A one-dimensional cluster A₄B₂ with contact forces

The real line holds four bosons A of mass 4 and two bosons B of mass 9. H = Σpᵢ²/2mᵢ + Σgᵢⱼδ(xᵢ − xⱼ) over 15 pairs (ħ = 1), where g(AA) = −3, g(AB) = −2 and g(BB) = 1. Is A₄B₂ stable, and where is the bottom E of its spectrum?

Decimal bounds, including those on the margin of stability, are rounded outwards (lower ones down, upper ones up). Percentages come from the printed bounds.

A pair of reduced mass μ has the cusp exp(−κ|x|), with κ = −μg: κ(AA) = 3 × 2 = 6, κ(AB) = 2 × 36/13 = 72/13 and κ(BB) = −1 × 9/2 = −9/2. So A₂ is bound at −½ × 6 × 3 = −9 and AB is bound at −½ × 72/13 × 2 = −72/13.

Hall–Post: the internal kinetic energy is the sum of the pairs' relative ones with weights (mᵢ + mⱼ)/34, and each weight divides that pair's energy. Dropping the BB repulsion leaves E ≥ −6 × 9/(4/17) − 8 × (72/13)/(13/34) = −116739/338 ≥ −345.3817.

Barta: E is at least the least Hψ/ψ of any positive ψ. The product ψ of the 15 cusps cancels every δ, and decays in each gap at the rate a = Σκ of the pairs spanning it. With vᵢ = −∂ᵢ ln ψ/mᵢ, the nine orderings up to reflection have
ordering | a | v | Hψ/ψ = −Σ½mv² | probability, rounded to sum to 1
AAAABB | 378/13, 600/13, 666/13, 576/13, 459/26 | −189/26, −111/26, −33/26, 45/26, 77/26, 51/26 | −140697/676 | 0.0998
AAABAB | 378/13, 600/13, 666/13, 927/26, 459/26 | −189/26, −111/26, −33/26, 45/26, 9/2, 51/26 | −146457/676 | 0.1240
AAABBA | 378/13, 600/13, 666/13, 927/26, 378/13 | −189/26, −111/26, −33/26, 45/26, 19/26, 189/26 | −180441/676 | 0.0753
AABAAB | 378/13, 600/13, 1083/26, 927/26, 459/26 | −189/26, −111/26, 1/2, 3/2, 9/2, 51/26 | −138969/676 | 0.1525
AABABA | 378/13, 600/13, 1083/26, 927/26, 378/13 | −189/26, −111/26, 1/2, 3/2, 19/26, 189/26 | −172953/676 | 0.0926
AABBAA | 378/13, 600/13, 1083/26, 600/13, 378/13 | −189/26, −111/26, 1/2, −1/2, 111/26, 189/26 | −193689/676 | 0.0358
ABAAAB | 378/13, 927/26, 1083/26, 927/26, 459/26 | −189/26, −19/26, −3/2, 3/2, 9/2, 51/26 | −118233/676 | 0.1975
ABAABA | 378/13, 927/26, 1083/26, 927/26, 378/13 | −189/26, −19/26, −3/2, 3/2, 19/26, 189/26 | −11709/52 | 0.0599
BAAAAB | 459/26, 927/26, 1083/26, 927/26, 459/26 | −51/26, −9/2, −3/2, 3/2, 9/2, 51/26 | −84249/676 | 0.1626
The least value, in AABBAA, proves E ≥ −193689/676 ≥ −286.5222. The probabilities go as 1/Πa, halved for AABBAA, ABAABA and BAAAAB with no separate mirror image, and averaging with their unrounded values gives E ≤ −201.3302.

The v need not be a gradient. Squaring ∂ᵢ + mᵢvᵢ proves E ≥ −max Σ½mv² whenever the separation speeds of two neighbours, before and after their exchange, add up to at least −2g: 6 for AA, 4 for AB and −2 for BB. The optimum rounds to this, with v reversed and negated in mirror images.
ordering | v | Σ½mv²
AAAABB | −7.33, −4.33, −1.33, 1.67, 3.02, 2.02 | 213.4748
AAABAB | −7.24, −4.24, −1.24, 1.19, 3.84, 2.74 | 213.51345
AAABBA | −6.89, −3.89, −0.89, 1.79, 0.79, 5.89 | 213.4037
AABAAB | −7.06, −4.06, −0.47, 1.1, 4.1, 3.11 | 213.2129
AABABA | −6.8, −3.8, −0.04, 1.28, 1.37, 6.36 | 213.98925
AABBAA | −6.41, −3.41, 0.5, −0.5, 3.41, 6.41 | 213.1148
ABAAAB | −6.89, −2.09, −1.68, 1.32, 4.32, 3.41 | 213.3815
ABAABA | −6.65, −1.74, −1.5, 1.5, 1.74, 6.65 | 213.1384
BAAAAB | −3.7, −4.5, −1.5, 1.5, 4.5, 3.7 | 213.21
In AABABA, for instance, AA has 2 × 3 = 6, AB has 3.76 + 0.24 = 4 with ABAABA, BA has 1.32 + 2.68 = 4 with AAABBA, AB has 0.09 + 3.91 = 4 with AABBAA and BA has 4.99 − 0.99 = 4 with AABAAB. Hence E ≥ −213.98925.

For an upper bound, let the rate in a gap depend freely on the two groups that it separates: a = 27.6 for A–A₃B₂, 25.2 for B–A₄B, 44.7 for A₂–A₂B₂, 41.1 for AB–A₃B, 47 for B₂–A₄, 51.1 for A₃–AB₂ and 46.4 for A₂B–A₂B.
ordering | probability | v | Σ½mv² | contacts Σga
AAAABB | 0.1127 | −6.9, −4.275, −1.6, 1.025, 109/45, 2.8 | 200.7 | −82.8 − 134.1 − 153.3 − 94 + 25.2 = −439
AAABAB | 0.1289 | −6.9, −4.275, −1.6, 10/9, 3.975, 2.8 | 209.3 | −82.8 − 134.1 − 102.2 − 82.2 − 50.4 = −451.7
AAABBA | 0.1177 | −6.9, −4.275, −1.6, 10/9, 1.5, 6.9 | 247.8 | −82.8 − 134.1 − 102.2 + 41.1 − 55.2 = −333.2
AABAAB | 0.1420 | −6.9, −4.275, −17/90, 1.325, 3.975, 2.8 | 202.3 | −82.8 − 89.4 − 92.8 − 123.3 − 50.4 = −438.7
AABABA | 0.1296 | −6.9, −4.275, −17/90, 1.325, 1.5, 6.9 | 240.8 | −82.8 − 89.4 − 92.8 − 82.2 − 55.2 = −402.4
AABBAA | 0.0596 | −6.9, −4.275, −17/90, 17/90, 4.275, 6.9 | 263.9 | −82.8 − 89.4 + 46.4 − 89.4 − 82.8 = −298
ABAAAB | 0.1544 | −6.9, −1.5, −1.325, 1.325, 3.975, 2.8 | 179.2 | −55.2 − 82.2 − 139.2 − 123.3 − 50.4 = −450.3
ABAABA | 0.0705 | −6.9, −1.5, −1.325, 1.325, 1.5, 6.9 | 217.7 | −55.2 − 82.2 − 139.2 − 82.2 − 55.2 = −414
BAAAAB | 0.0846 | −2.8, −3.975, −1.325, 1.325, 3.975, 2.8 | 140.8 | −50.4 − 123.3 − 139.2 − 123.3 − 50.4 = −486.6
The unrounded entries give E ≤ −209.6375, and sums of 3, 8 and 24 such functions, which lack in–out correlation between identical particles, give −210.5628, −210.8989 and −211.0538 (1.5 s).

Against E ≤ −211.0538, relative gaps are 64% for Hall–Post, 36% for Barta and 1.1% for the unrounded v, whose bound is −213.4338 (90 ms). Dropping the BB repulsion lowers that to −223.456. Uncertified, the optimum's multipliers (and the trial state) give probability 0.130 (0.145) to ABAAAB, 0.136 (0.143) to AABAAB and 0.150 (0.136) to AABABA, the trial state's three likeliest orderings, while ⟨δ⟩ is 12.88 (12.74) for AA, 12.74 (12.64) for AB and 8.80 (9.74) for BB.

The same bound on the fragments gives thresholds of at least −152.9900 for B + A₄B, at least −108.2210 for A + A₃B₂, −90 for B₂ + A₄, at least −78.5855 for AB + A₃B, at least −53.7904 for A₂B + A₂B, at least −52.8017 for A₂ + A₂B₂ and at least −47.4295 for A₃ + AB₂. So A₄B₂ is stable, by at least 58.0638, or about 28% of |E|.